Certifying the spin gap of an 11-site piece of the triangular lattice in the attractive Hubbard model

The sites, with one orbital each, lie on a triangular grid:

 1   2
   3   4   5   6
     7       8   9
  10  11

The 16 nearest-neighbour bonds are 1–2–3–4–5–6, 8–9, 10–11, 1–3, 2–4, 3–7, 4–7, 5–8, 6–8, 6–9, 7–10 and 7–11. The Hamiltonian is H = −t Σ hᵢⱼ + U Σ nᵢ↑nᵢ↓, where hᵢⱼ = Σσ (c†ᵢσ cⱼσ + h.c.) hops along a bond. Here t = 1 and U = −2, so energies are in units of t.

For 10 electrons in this finite lattice model, E(S) is the lowest energy with total spin S. Which spin lies lowest, and by how much?

Bounds are rounded outwards (lower ones down, upper ones up). Gaps and percentages come from the rounded numbers.

The one-electron levels are −3.206, −2.546, −1.780, −0.560, 0.214, 0.709, 1 (twice), 1.341, 1.709 and 2.119, so 10 free electrons close a shell below a gap of 0.495. Site by site, the frontier orbitals are (0.42, 0.15, −0.24, −0.21, 0.45, 0.05, −0.31, 0.05, −0.51, 0.26, 0.26) at 0.214 and (0.31, −0.63, 0.41, −0.27, 0.11, 0.10, 0.30, 0.10, −0.28, −0.18, −0.18) at 0.709. Lieb's theorem for attraction gives a singlet ground state, but not the size of the gap. The table has the first four of the six possible spins.

S | multiplets | free electrons | E(S) ≤ (Lanczos vector)
0 | 60,984 | −15.76 | −21.329
1 | 98,010 | −15.26 | −20.250
2 | 45,375 | −13.70 | −17.898
3 | 8,470 | −10.92 | −13.993

The trial states suggest Δ = E(1) − E(0) ≈ 1.079, but a positive lower bound on Δ needs a lower bound on E(1) above −21.329. We minimize ⟨H⟩ over moments for which ⟨A†B⟩ is a positive semidefinite matrix, and verify the dual solution in interval arithmetic. The sector enters as ⟨A†Z⟩ = 0 for Z = Σnᵢ − 10 and the total Sᶻ − S and S⁺, which annihilate a multiplet's top state. Moments are averaged over the four permutations of the sites that preserve H. Rung 0 draws A and B from 1, cᵢσ, nᵢ, nᵢ↑nᵢ↓, cᵢ↑cᵢ↓ and the spins Sᵢ, and each later rung adds a family, all together with adjoints, spin-rotated images and i ↔ j.

rung | added | moments | seconds | E(0) ≥ | E(1) ≥ | Δ ≥ | Δ ≤
0 | – | 282 and 515 | 0.2 | −25.757 | −23.261 | −1.932 | 5.507
1 | nᵢ↓cᵢ↑ on the 11 sites | 394 and 739 | 0.4 | −21.855 | −20.779 | 0.550 | 1.605
2 | c†ⱼ↓cᵢ↑cᵢ↓ on the 16 bonds | 982 and 1912 | 3.6 | −21.735 | −20.581 | 0.748 | 1.485
3 | nᵢcⱼ↑ on the 16 bonds | 1897 and 3725 | 20 | −21.449 | −20.392 | 0.937 | 1.199

Rung 1 is the first to prove Δ > 0, and the last bracket is 24% as wide as the expected gap. For the other spins, rung 0 without the condition on S⁺ gives E(S) ≥ −19.701 for all S ≥ 2. So the ground state is a singlet, and these bounds put every other spin at least 0.937 higher. The differences of each rung's two lower bounds, 1.076, 1.154 and 1.057 from rung 1 on, are only estimates. At rung 2, a rotation-invariant mixture with only ⟨S²⟩ ≥ 2 has 982 moments and gives E(1) ≥ −21.735, a loss of 1.154. Keeping Sᶻ = 1 but dropping the condition on S⁺ gives −20.581, with no loss at these digits.

Some uncertified moments at rung 3, beside the symmetry-averaged trial states', are:

moment | S = 0, optimum | S = 0, trial | S = 1, optimum | S = 1, trial
⟨Sᶻ₁⟩ | 0.000 | 0.000 | 0.124 | 0.128
⟨Sᶻ₂⟩ | 0.000 | 0.000 | 0.165 | 0.174
⟨Sᶻ₃⟩ | 0.000 | 0.000 | 0.109 | 0.111
⟨Sᶻ₄⟩ | 0.000 | 0.000 | 0.088 | 0.088
⟨Sᶻ₅⟩ | 0.000 | 0.000 | 0.098 | 0.100
⟨Sᶻ₆⟩ | 0.000 | 0.000 | 0.034 | 0.025
⟨Sᶻ₇⟩ | 0.000 | 0.000 | 0.104 | 0.105
⟨Sᶻ₉⟩ | 0.000 | 0.000 | 0.113 | 0.121
⟨h₁₂⟩ | 1.191 | 1.185 | 0.993 | 0.989
⟨h₁₃⟩ | 0.755 | 0.734 | 1.013 | 1.050
⟨h₂₃⟩ | 0.961 | 1.003 | 0.644 | 0.607
⟨h₂₄⟩ | 0.595 | 0.583 | 0.836 | 0.853
⟨h₃₄⟩ | 0.935 | 0.998 | 0.645 | 0.625
⟨h₃₇⟩ | 0.744 | 0.684 | 0.913 | 0.916
⟨h₄₅⟩ | 0.866 | 0.767 | 1.019 | 1.048
⟨h₄₇⟩ | 0.931 | 0.968 | 0.686 | 0.672
electrons per orbital at 0.214 | 1.715 | 1.817 | 1.032 | 1.003
electrons per orbital at 0.709 | 0.201 | 0.132 | 0.921 | 0.985
electrons per orbital at 1.000 | 0.056 | 0.040 | 0.066 | 0.033
electrons per orbital at 1.341 | 0.087 | 0.082 | 0.082 | 0.052

For other values of U the first rungs give these lower bounds on Δ.

U | E(0) ≤ | E(1) ≤ | difference | rung 1 | rung 2
−8 | −44.861 | −40.059 | 4.802 | 2.676 | 3.371
1 | −13.539 | −13.190 | 0.349 | 0.161 | 0.210
2 | −11.714 | −11.423 | 0.291 | −0.357 | −0.231
4 | −9.064 | −8.830 | 0.234 | −1.278 | −1.089
8 | −6.664 | −6.383 | 0.281 | −1.661 | −1.496
16 | −4.956 | −4.776 | 0.180 | −1.572 | −1.460